Quantum bond vibrations in p-terphenyl, C₁₈H₁₄

In a Su–Schrieffer–Heeger model without Coulomb terms, 18 π electrons in all, each of spin ½, move on 18 carbon atoms, bonded along 1–2–3–4–5–6–7–8–9–10–11–12–7, 1–6, 10–13–14–15–16–17–18–13. The one-electron matrix h has −t on each of the 20 bonds, and each t is the coordinate of its own untruncated oscillator, with the potential (t − 1)²/κ and the quantum ω. In units of an unstrained bond's hopping, κ = 1 and ω = 0.05. Enclose the ground energy E, counted from the free oscillators' zero-point energy.

Bounds are rounded outwards (lower ones down, upper ones up), and both terms of a bond's energy are rounded so as to lower it. The tables' gaps come from the printed numbers.

At t = 1, det(x + h) = (x − 1)⁴(x + 1)⁴(x⁵ − 8x³ + 2x² + 15x − 8)(x⁵ − 8x³ − 2x² + 15x + 8). The occupied Hückel levels are −2.348, −2.154, −1.845, −1.447, −1.000, −1.000, −1.000, −1.000, −0.593, which before rounding give −24.772. A Lewis structure that doubles 1–6, 2–3, 4–5, 7–12, 8–9, 10–11, 13–18, 14–15, 16–17, at t = 2, gives E ≤ −9·3 = −27.

At any geometry the electrons' energy is at least −tr|X|, with X = h − μ, and tr|X| ≤ tr(A + XA⁻¹X)/2 for every matrix A > 0. That is quadratic in the t's, so H lies above a set of softened harmonic oscillators. For μ = 0 and a diagonal A, each atom adds −A/2. A bond gains −ct², with c the mean of 1/A on its two atoms, and its ground energy is −c/(1 − κc) + (ω/2)(√(1 − κc) − 1).
A = 2.5, as in McClelland's bound, gives E ≥ −18·1.25 − 20(0.6667 + 0.0057) = −35.948. Better, take A = 2.4 on the 14 atoms with two bonds and 2.8 on the four atoms with three bonds:
ten bonds of type 2–2: c = 5/12, 1 − κc = 7/12, energy −0.7143 − 0.006
eight bonds of type 2–3: c = 65/168, 1 − κc = 103/168, energy −0.6311 − 0.0055
two bonds of type 3–3: c = 5/14, 1 − κc = 9/14, energy −0.5556 − 0.005
So E ≥ −(14·2.4 + 4·2.8)/2 − 10·0.7203 − 8·0.6366 − 2·0.5606 = −35.817.

From above, relaxing the bonds to t = 1 + κp, with p the bond order, moves the levels to −3.72, −3.45, −3.09, −2.25, −1.69, −1.68, −1.68, −1.64, −1.06, at an elastic cost of 7.877. From the unrounded levels, that determinant gives E ≤ −32.623, and mixing in states with one phonon and one electron–hole pair gives E ≤ −32.661 (30 ms). The unrounded levels' HOMO–LUMO gap goes from 1.185 to 2.126. The tables give upper minus lower bound relative to the upper bound's gain over Hückel, here 7.889. The choice A = |X|, with μ at the Fermi level, makes the inequality exact at one geometry. At the relaxed one its diagonal is 2.17, 2.23, 2.19, 2.23, 2.17, 2.47, 2.44, 2.18, 2.18, 2.44, 2.18, 2.18, 2.47, 2.17, 2.23, 2.19, 2.23, 2.17. The first two rows are worked above, and each later bound is a separate certificate with a full matrix A.
A | E ≥ | gap
a number | −35.948 | 42%
by number of bonds | −35.817 | 40%
|X| with every t ≈ 1.62 | −32.905 | 3.1%
|X| at the relaxed geometry | −32.778 | 1.5%
optimized (7 ms) | −32.777 | 1.5%

At the relaxed geometry the comparison potential touches the true one and is convex, so for classical nuclei that geometry is the global minimum (to 10⁻⁶ in energy). The optimized A leaves frequencies of 0.61 to 0.80 times ω. Against the determinant it loses 0.154, 0.38% of that in the potential's minimum and 99.62% in zero-point energy, while the phonon admixture gains 0.038. Uncertified:
bonds | Hückel p | relaxed t | mean t in the lower bound
1–2, 4–5, 14–15, 17–18 | 0.68 | 1.68 | 1.67
1–6, 5–6, 13–14, 13–18 | 0.62 | 1.63 | 1.63
2–3, 3–4, 15–16, 16–17 | 0.66 | 1.66 | 1.66
6–7, 10–13 | 0.37 | 1.31 | 1.31
7–8, 7–12, 9–10, 10–11 | 0.61 | 1.63 | 1.62
8–9, 11–12 | 0.69 | 1.69 | 1.69

one change | range of relaxed t | E ≥, relaxed A | E ≥, optimized A | E ≤ | gap
ω = 0.03 | as above | −32.716 | −32.716 | −32.646 | 0.89%
ω = 0.3 | as above | −33.546 | −33.526 | −32.828 | 8.7%
ω = 0.5 | as above | −34.161 | −34.107 | −32.942 | 14%
ω = 1 | as above | −35.698 | −35.500 | −33.173 | 28%
κ = 0.1 | 1.04 to 1.07 | −25.576 | −25.576 | −25.560 | 2.0%
κ = 0.2 | 1.07 to 1.14 | −26.378 | −26.378 | −26.348 | 1.9%
κ = 0.3 | 1.11 to 1.21 | −27.179 | −27.179 | −27.137 | 1.8%
κ = 1.2 | 1.36 to 1.82 | −34.375 | −34.375 | −34.241 | 1.4%
κ = 1.5 | 1.42 to 2.03 | −36.772 | −36.771 | −36.614 | 1.3%